The saturation field of the ionic Hubbard model on the honeycomb lattice

Spin-½ electrons move on an infinite two-dimensional lattice with sites A and B in each cell. Each cell's bonds, with the far end's cell offset in brackets, are A–B, B–A(1,0), B–A(0,1). Each site has three bonds.

  H = −Σ_bonds t T_ij + Σ_sites [(U/2) q_i² + ε q_i],

with T_ij = Σ_σ (c†_iσ c_jσ + h.c.) and q_i = n_i − 1. Here t = 1 and U = 1; ε = −0.5 on A; ε = 0.5 on B. There is n = 1 electron per site. A field adds −ω times the total Sᶻ. What is the least ω = ω_c at which the state with all spins up is a ground state?

Bounds are rounded outwards (lower ones down, upper ones up), and Lanczos's values of Δ up; a tiny safety margin can shift even round values. Percentages come from the printed bounds.

A lower bound on ω_c. The polarized state cannot hop, and is an eigenstate of H with energy 0 per site. If one flipped spin changes H by Δ, a dilute gas of them wins for ω < −Δ. Apply S⁻_A − S⁻_B, summed over the cells R with phase exp(ik·R) at k = (0, 0). Lanczos's recursion from this state has the diagonal elements 0, 1, 1, 1, 1 and squared couplings 12, 9, 32/3, 9. Two vectors give Δ = 0.5 − √(0.25 + 12) ≤ −3.0000, and further ones −3.9063, −4.3832 and −4.6235.
A larger basis has every configuration, up to translation, that H reaches in a few steps from a flip within one site. With 128 of them, the lowest Δ is about −4.859 at k = (0, 0), −4.485 at (0, π/2), −3.521 at (0, π), −4.363 at (π/3, −π/3), −3.083 at (2π/3, −2π/3), −4.205 at (2π/3, 2π/3) and −3.782 at (π, π/2). At k = (0, 0) the proved bounds are:
steps | configurations | ω_c is at least
1 | 8 | 3.1064
2 | 20 | 3.9063
3 | 38 | 4.4330
4 | 62 | 4.6418
6 | 128 | 4.8592
9 | 272 | 4.9775
12 | 470 | 5.0203
The flip can also fall apart. A hole at k = (0, 0) changes H by at most −2.5413, and a distant down electron at k = (0, 0) by at most −2.5413, so ω_c ≥ 5.0826, which is better.

An upper bound. Spread the terms of one cell of H − ωSᶻ − μ Σ q_i over equivalent places in a cluster operator h. The whole is then a positive sum of symmetric copies of h, so if all spins up is lowest in each, it is an exact ground state. The table has the least ω for which this was proved, with each type of term's total shared equally and with the shares optimized. Sites are named by position, so B10 is site B of cell (1,0).
row | sites | bonds | equal weights | optimized | excess over 5.0826 | seconds
(a) | A00 B00 | 1 | 5.591 | 5.591 | 10% | <0.1
(b) | A00 B00 A01 | 2 | 5.420 | 5.420 | 6.6% | <0.1
(c) | A00 B00 A01 A10 | 3 | 5.336 | 5.336 | 5.0% | 0.1
(d) | A01 B01 A10 B10 A11 | 4 | 5.711 | 5.301 | 4.3% | 0.3
(e) | A00 B00 A01 B01 A10 | 4 | 6.139 | 5.297 | 4.2% | 0.3
(f) | B00 A01 B01 A10 B10 A11 | 6 | 5.275 | 5.275 | 3.8% | 0.4
(g) | A01 B01 A02 B10 A11 B11 | 5 | 6.541 | 5.269 | 3.7% | 0.8
(h) | A00 B00 A01 B01 A10 B10 A11 | 7 | 5.500 | 5.245 | 3.2% | 3
(i) | A01 B01 A02 B02 B10 A11 B11 | 6 | 6.429 | 5.242 | 3.1% | 3

Row (a), with sites numbered from 1 as listed, has bonds 12. At ω = 5.6 and μ = 0, take
  h = −3 T_12 + 0.5 q_1² + 0.5 q_2² − 0.5 q_1 + 0.5 q_2 − 5.6 Sᶻ_1 − 5.6 Sᶻ_2.
All spins up has −5.6. With Sᶻ lower by ½, 1, 3/2, … the lowest levels exceed that by about 0.26, 0.009, 5.86, 11.20. So ω_c ≤ 5.6. The table's 5.591 has a separate certificate, not shown, with less rounded coefficients.

Row (b) has bonds 12 23. At ω = 5.43 and μ = 0.169, take
  h = −3(T_12 + T_23)/2 + 0.5(q_1² + q_3²)/2 + 0.5 q_2² − 0.669(q_1 + q_3)/2 + 0.331 q_2 − 5.43(Sᶻ_1 + Sᶻ_3)/2 − 5.43 Sᶻ_2.
All spins up has −5.43. The levels exceed that by about 0.003, 0.007, 1.13, 2.65, 6.90, 10.86. So ω_c ≤ 5.43. The table's 5.420 has a separate certificate.

Row (d) has bonds 12 25 34 45. At ω = 5.31 and μ = 0.094, take
  h = −0.876(T_12 + T_34)/2 − 2.124(T_25 + T_45)/2 + 0.068(q_1² + q_3²)/2 + 0.432 q_5² + 0.5(q_2² + q_4²)/2 − 0.209(q_1 + q_3)/2 − 0.385 q_5 + 0.406(q_2 + q_4)/2 − 1.559(Sᶻ_1 + Sᶻ_3)/2 − 3.751 Sᶻ_5 − 5.31(Sᶻ_2 + Sᶻ_4)/2.
All spins up has −5.31. The levels exceed that by about 0.002, 0.004, 0.18, 0.47, 1.00, 1.68, 3.10, 4.62, 7.67, 10.62. So ω_c ≤ 5.31. The table's 5.301 has a separate certificate.

Row (f) has bonds 12 14 23 36 45 56. At ω = 5.28 and μ = 0, take
  h = −3(T_12 + T_14 + T_23 + T_36 + T_45 + T_56)/6 + 0.5(q_2² + q_4² + q_6²)/3 + 0.5(q_1² + q_3² + q_5²)/3 − 0.5(q_2 + q_4 + q_6)/3 + 0.5(q_1 + q_3 + q_5)/3 − 5.28(Sᶻ_2 + Sᶻ_4 + Sᶻ_6)/3 − 5.28(Sᶻ_1 + Sᶻ_3 + Sᶻ_5)/3.
All spins up has −5.28. The levels exceed that by about 0.03, 0.002, 0.47, 0.82, 1.29, 1.65, 3.05, 4.34, 5.75, 7.04, 8.83, 10.56. So ω_c ≤ 5.28. The table's 5.275 has a separate certificate.

Row (i) is best, and equal weights reach only 5.275. Result: 5.0826 ≤ ω_c ≤ 5.242. So no larger complex can lie more than 0.1594 per flip below the best of the trial states. The upper bound comes from row (i), by a separate certificate that is not shown.